Freezing one spin at a time: a lower bound for an 11-site piece of the triangular lattice in the Hubbard model

The sites, with one orbital each, lie on a triangular grid:

   1   2       3
 4   5   6   7   8
       9  10
        11

The 18 nearest-neighbour bonds are 1–2, 4–5–6–7–8, 9–10–11, 1–4, 1–5, 2–5, 2–6, 3–7, 3–8, 5–9, 6–9, 6–10, 7–10 and 9–11. The Hamiltonian is H = −t Σ hᵢⱼ + U Σ nᵢ↑nᵢ↓, where hᵢⱼ = Σσ (c†ᵢσ cⱼσ + h.c.) hops along a bond. Here t = −1 and U = 3, so energies are in units of |t|.

We bound E₀, the lowest energy of this finite lattice model with six electrons, from below using only 11×11 matrices.

Bounds are rounded outwards (lower ones down, upper ones up), unless marked “about”. Gaps and percentages come from the printed numbers.

The one-electron levels are −2.070, −1.842, −1.648, −1.281, −1, −0.293, −0.215, 0.514, 1.723, 2.381 and 3.732, so six free electrons close a shell below a gap of 0.367. Minimizing the one-body part and the interaction separately gives about −11.12. From above, the best determinant found, with Sᶻ = 2, gives −8.722 and a Lanczos vector of spin 1 over 27,225 determinants gives E₀ ≤ −9.078, a correlation energy of 0.356.

Every multiplet has a state with three electrons of each spin. Write H = H↑ + H↓, where H↑ has the up spins' one-body terms and half of the interaction. The down electrons don't move in H↑ (a Falicov–Kimball model), so its minimum is found by freezing them on three sites, raising those by 1.5, and filling the lowest three levels. H↓ has the same minimum. There are 165 patterns, in 129 symmetry classes, and all were bounded in interval arithmetic in <0.01 s. These are the lowest eight and the highest two. A bond is cut if just one of its ends holds a frozen electron.

frozen on | equivalent patterns | bonds cut | moving electrons there | energy ≥
{1, 3, 8} | 1 | 5 | 0.08 | −5.3544
{3, 4, 8} | 1 | 4 | 0.08 | −5.3391
{3, 8, 11} | 1 | 4 | 0.08 | −5.3339
{1, 3, 4} | 2 | 5 | 0.08 | −5.3243
{1, 3, 11} | 2 | 7 | 0.10 | −5.2732
{1, 2, 3} | 2 | 6 | 0.09 | −5.2615
{3, 4, 11} | 2 | 6 | 0.11 | −5.2556
{2, 3, 4} | 2 | 7 | 0.09 | −5.2423
{1, 6, 7} | 1 | 10 | not unique | −4.3148
{5, 7, 10} | 1 | 11 | 0.42 | −4.2974

With {1, 3, 8} frozen, the filled levels are −2.008, −1.794 and −1.552, and the next is −0.917. Before rounding, the filled levels add up to the table's first energy, so E₀ ≥ 2×(−5.3544) = −10.7088. That closes 20% of the distance from −11.12 to the upper bound and leaves 458% of the correlation energy.

Nothing yet makes the frozen and the moving electrons share one density, as the two spins do at Sᶻ = 0 in any multiplet. Adding Σ wᵢ(nᵢ↑ − nᵢ↓) to H↑ and subtracting it from H↓ leaves H unchanged, and keeps the halves mirror images. A moving electron now pays wᵢ and a frozen one −wᵢ. The table gives mean densities per spin and site for the pattern above, each rounded on its own, and tuned values of w, with w₁ = 0.

equivalent sites | frozen | moving | trial state | w
1 | 1 | 0.02 | 0.26 | 0
2 | 0 | 0.21 | 0.24 | 0
3, 8 | 1 | 0.03 | 0.29 | −0.15
4 | 0 | 0.15 | 0.18 | −0.07
5 | 0 | 0.51 | 0.37 | 0.2
6 | 0 | 0.53 | 0.31 | 0.19
7 | 0 | 0.47 | 0.29 | 0.16
9 | 0 | 0.32 | 0.31 | 0.05
10 | 0 | 0.52 | 0.31 | 0.07
11 | 0 | 0.22 | 0.14 | −0.01

lowest patterns now | bonds cut | filled levels' sum ≥ | Σw over the pattern | energy ≥
{1, 2, 4} | 4 | −4.9010 | −0.07 | −4.8310
{5, 9, 11} | 7 | −4.5882 | 0.24 | −4.8282
{1, 3, 11} | 7 | −4.9868 | −0.16 | −4.8268
{1, 2, 3} | 6 | −4.9757 | −0.15 | −4.8257
{7, 10, 11} | 6 | −4.6056 | 0.22 | −4.8256
{5, 6, 11} | 10 | −4.4447 | 0.38 | −4.8247

So E₀ ≥ 2×(−4.8310) = −9.6620, and the gap shrinks by 64%, to 164% of the correlation energy. For other U and electron numbers N the same steps give:

U | N | a lowest pattern at w = 0 | bonds cut | E₀ ≥ | with tuned w | E₀ ≤ (determinant)
−4 | 6 | {5, 6, 10} | 10 | −18.578 | −18.019 | −16.877
0.5 | 6 | {1, 3, 8} | 5 | −11.011 | −10.622 | −10.570
2 | 6 | {1, 3, 8} | 5 | −10.798 | −9.826 | −9.095
4 | 6 | {1, 3, 8} | 5 | −10.643 | −9.568 | −8.458
8 | 6 | {1, 3, 8} | 5 | −10.488 | −9.455 | −8.134
16 | 6 | {1, 3, 8} | 5 | −10.364 | −9.391 | −8.134
3 | 2 | {10} | 4 | −4.132 | −3.980 | −3.912
3 | 4 | {3, 8} | 2 | −7.761 | −7.327 | −6.869
3 | 8 | {2, 3, 8, 11} | 7 | −12.156 | −11.203 | −9.646
3 | 10 | {2, 4, 9, 10, 11} | 9 | −11.426 | −10.868 | −8.942
3 | 12 | {2, 3, 4, 6, 7, 11} | 12 | −9.044 | −8.641 | −6.848